Barta's bound for the XY model on a 12-site fragment of the honeycomb lattice

For 12 spins 1/2, H = Σ (SᵢˣSⱼˣ + SᵢʸSⱼʸ) over 12 bonds: 1–4, 2–3, 2–5, 4–5, 4–6, 5–7, 6–8, 7–9, 8–9, 8–10, 9–11, 11–12. Bound the lowest energy E with total Sᶻ = 0, and the step from E to the lowest energy with Sᶻ = 1.

Bounds are rounded outwards (lower ones down, upper ones up) unless marked “about”, and the stars' minima are rounded down. Errors and the step's range come from the printed bounds.

Rotating the sublattice {2,4,7,8,11} by π about z (Marshall) makes every exchange element −1/2, so E ≥ min Hψ/ψ for any ψ > 0 on the 924 configurations with 6 spins down. If a counts antiparallel bonds, ψ = 1 has Hψ/ψ = −0.5a. As a is at most 11 and averages 12×2×6×6/(12×11) = 72/11, −5.5 ≤ E ≤ −3.272.

Take ψ = tᵃ with t = 1.21. Exchanging an antiparallel bond's spins adds −½t^(the change in a) to the diagonal energy. The worst configuration at each a:
a | configurations | down spins of the worst | Hψ/ψ
11 | 8 | {1,2,4,7,8,11} | −½(3t⁻¹ + 2t⁻² + 5t⁻³ + t⁻⁴) ≥ −3.568
10 | 28 | {1,2,6,7,10,11} | −½(2 + 8t⁻¹) ≥ −4.306
9 | 68 | {3,4,6,7,10,11} | −½(2t + 3 + 4t⁻¹) ≥ −4.363
8 | 152 | {1,2,5,8,9,11} | −½(4t + 3 + t⁻¹) ≥ −4.334
7 | 224 | {1,2,6,8,9,11} | −½(t³ + t² + 3t + 1 + t⁻¹) ≥ −4.347
6 | 200 | {1,3,6,7,8,9} | −½(2t³ + t² + 2t + 1) ≥ −4.214
5 | 132 | {1,3,7,8,9,10} | −½(3t³ + t² + t) ≥ −3.995
4 | 92 | {2,5,7,8,9,10} | −½(t⁴ + 2t³ + t) ≥ −3.449
3 | 16 | {1,3,4,6,8,10} | −½(2t⁴ + t) ≥ −2.749
2 | 4 | {1…6} | −½(2t³) ≥ −1.772
So E ≥ −4.363. Raising t worsens the row a = 7, and lowering it a = 9. Numerically, those values of a hold 18% and 26% of the true state's weight.

For comparison, a star of d bonds with Sᶻ = m has its lowest level at −Δ/4 − ½√((d+1)²/4 + (Δ² − 1)m²) if |m| ≤ (d − 1)/2, where Δ = 0 is the zz coupling. Its polarized states, at Δd/4, lie higher. H is the sum of the stars of 2 and 3 bonds around {2,4,7,8,11}, with the minima −½√(1.5² − 1×0.5²) and −4/4, so E ≥ −3×0.708 − 2×1 = −4.124.

The eigenvector certifies −3.77969 ≤ E ≤ −3.77968. Barta's and Rayleigh's bounds, each optimized, with parameters counted after symmetry and errors relative to that upper end:
  tᵃ (1 parameter): −4.362 (15%) and −3.628 (4.0%)
  a factor per bond (6 parameters): −4.111 (8.8%) and −3.724 (1.5%)
  + pairs at distance 2 (15 parameters, 0.1 s): −3.923 (3.8%) and −3.7702 (0.25%)
  + all pairs (29 parameters, 0.1 s): −3.838 (1.5%) and −3.7773 (0.063%)
Rayleigh's best t is about 1.280, and at its unrounded value Barta's bound is about −4.7.

With 5 spins down, such functions give [−3.764, −3.6774]. So by them alone the step lies between −3.764 + 3.7773 = 0.0133 and −3.6774 + 3.838 = 0.1606. That sector's eigenvector certifies [−3.68302, −3.68301], and the two eigenvectors narrow the difference to [0.09666, 0.09668].